First hole band in a continuum model of alternately twisted trilayer WSe₂ at 3.7°

Take a moiré period of 5.1 nm and a mass of 0.43 mₑ, rounded so that a wave p = (h, j), in reciprocal vectors 60° apart, costs 179|p|² = 179(h² + hj + j²) meV. Summing over g = (1, 0), (−1, 1), (0, −1), and with illustrative couplings, one valley's holes see −10 Σ cos(g·r + 128°) in layer 1, −20 Σ cos(g·r − 128°) in layer 2 and −10 Σ cos(g·r + 128°) in layer 3. Tunnelling out of layer 2 multiplies by −24 Σ exp(iq·r), over q = (−1/3, −1/3), (2/3, −1/3), (−1/3, 2/3). Bloch vector k has p = k + G + K in layers 1 and 3 and k + G − K in layer 2, with K = (1/3, 1/3). G is any reciprocal vector. With bands E₁(k) ≤ E₂(k) ≤ …, bound the first one's width W and the gap Δ = min E₂ − max E₁, and test whether the band is topological.

Bounds not marked as approximate are rounded outwards (lower ones down, upper ones up), scaled squared distances up and margins down. Percentages and bounds on W and Δ come from the printed numbers.

The potential is at least −59.5 and the tunnelling at most 101.9 in norm, so H ≥ 179|p|² − 161.4. Using that on the waves beyond a cutoff, in the Schur complement, gives a lower matrix to set against Ritz's. At Γ and ±K, combine each wave with its turns by 120°, which takes (1, 0) to (−1, 1), and by 240°, weighted by 1, ωᵐ and ω²ᵐ, with ω = exp(2πi/3). H conserves this rotation index m, and the waves with |p|² ≤ 1/3 give these small matrices:

k | m | layer: diagonal entry | size of coupling | lowest level ≤ | with more waves
Γ | 0 | 1: 179/3 − 10 cos 128° ≈ 65.82; 2: 179/3 − 20 cos 128° ≈ 71.98; 3: 179/3 − 10 cos 128° ≈ 65.82 | 48, 48 | 1.0 | [−1.8, −1.7]
Γ | 1 | 1: 179/3 − 10 cos 248° ≈ 63.41; 2: 179/3 − 20 cos 248° ≈ 67.16; 3: 179/3 − 10 cos 248° ≈ 63.41 | 24, 24 | 31.3 | [23.7, 23.8]
Γ | 2 | 1: 179/3 − 10 cos 8° ≈ 49.76; 2: 179/3 − 20 cos 8° ≈ 39.86; 3: 179/3 − 10 cos 8° ≈ 49.76 | 24, 24 | 10.6 | [8.4, 8.5]
K | 0 | 1: 179/3 − 10 cos 128° ≈ 65.82; 2: 0; 3: 179/3 − 10 cos 128° ≈ 65.82 | 24√3, 24√3 | −34.4 | [−36.3, −36.2]
K | 1 | 1: 179/3 − 10 cos 8° ≈ 49.76; 3: 179/3 − 10 cos 8° ≈ 49.76 | 0 | 49.8 | [34.6, 34.7]
K | 2 | 1: 179/3 − 10 cos 248° ≈ 63.41; 3: 179/3 − 10 cos 248° ≈ 63.41 | 0 | 63.5 | [44.6, 44.7]
−K | 0 | 1: 0; 2: 179/3 − 20 cos 128° ≈ 71.98; 3: 0 | 24√3, 24√3 | −32.9 | [−34.7, −34.6]
−K | 1 | 2: 179/3 − 20 cos 8° ≈ 39.86 | – | 39.9 | [24.2, 24.3]
−K | 2 | 2: 179/3 − 20 cos 248° ≈ 67.16 | – | 67.2 | [47.5, 47.6]

In the whole zone |k| ≤ 1/√3, and one lower matrix serves for all levels below 36 if the omitted waves lie higher:

waves | omitted waves at least | upper − lower for E₁ and E₂ at the corners
36 | 179(√(13/3) − 1/√3)² − 161.4 ≈ 244 | up to about 0.13
63 | 179(√(19/3) − 1/√3)² − 161.4 ≈ 512 | up to about 0.0040

The rotations and a mirror with complex conjugation leave 1/6 of the zone, a triangle with corners Γ = (0, 0), K′ = (2/3, −1/3) and K = (1/3, 1/3) (K′ is equivalent to −K). Cut it into cells, and let μ ≤ E₁ be the lower matrix's least eigenvalue. For any point c, μ − 179|k − c|² is concave in k, so its least value at the corners bounds the whole cell. With rounded entries, four triangles give E₁ ≥ −43.2:

corners | μ there | c | 179 × squared distance to c | least difference
Γ, (1/3, −1/6), (1/6, 1/6) | −1.8, −25.3, −26.4 | (0.24, 0.01) | 10.8, 4.2, 3.3 | −29.7
(1/6, 1/6), (1/3, −1/6), K | −26.4, −25.3, −36.3 | (0.33, 0.14) | 4.2, 16.7, 6.9 | −43.2
(1/3, −1/6), (1/2, 0), K | −25.3, −32.3, −36.3 | (0.33, 0.14) | 16.7, 4.5, 6.9 | −43.2
(1/3, −1/6), K′, (1/2, 0) | −25.3, −34.7, −32.3 | (0.6, −0.19) | 11.8, 2.8, 4.9 | −37.5

From above, freeze each cell's lowest state at its centre. Its energy is convex in k, so the corners prove E₁ ≤ 3.7:

corners | frozen state's energy there
Γ, (1/6, −1/12), (1/6, 1/6) | 3.7, −8.1, −21.7
(1/6, −1/12), (1/3, −1/6), (1/6, 1/6) | −11.0, −20.6, −16.6
(1/6, 1/6), (1/3, −1/6), K | −25.1, −8.1, −30.5
(1/3, −1/6), K′, K | −20.7, −22.8, −10.0

E₂ is bounded from below like E₁, after adding to the lower matrix a large multiple of the projector on the centre's lowest state, which has rank one. Conversely, E₁ ≤ −36.288 at K, E₁ ≥ −1.783 at Γ and E₂ ≤ −0.880 at K′, so Δ ≤ 0.903 and W ≥ 34.505. The slack is the distance to that, as a share of it. Now bisect the worst cell repeatedly, each half keeping its parent's bound if that is better. Here the corner values and distances aren't rounded.

triangles, at most | min E₁ ≥ | max E₁ ≤ | min E₂ ≥ | W ≤ | slack | time
4 | −42.7 | 3.7 | −1.5 | 46.4 | 34% | 0.1 s
16 | −36.341 | −1.776 | −0.881 | 34.565 | 0.17% | 0.6 s

So 34.505 ≤ W ≤ 34.565 and 0.895 ≤ Δ ≤ 0.903 meV. The band is isolated, with Δ/W ≥ 0.025, and has m = 0, 0 and 0 at Γ, K and −K. Up to sign, their sum is the Chern number modulo 3, so that is a multiple of 3, perhaps zero.

As the tunnelling varies from its 24 meV, these are the lowest state's m and the least margin by which it lies below the next:

tunnelling | Γ | K | −K
2 | 2, by 12 | 0, by 52 | 0, by 0.30
5 | 2, by 14 | 0, by 53 | 0, by 1.9
12 | 2, by 7.9 | 0, by 58 | 0, by 10
30 | 0, by 18 | 0, by 77 | 0, by 48

So bands 1 and 2 touch at Γ between 12 and 30.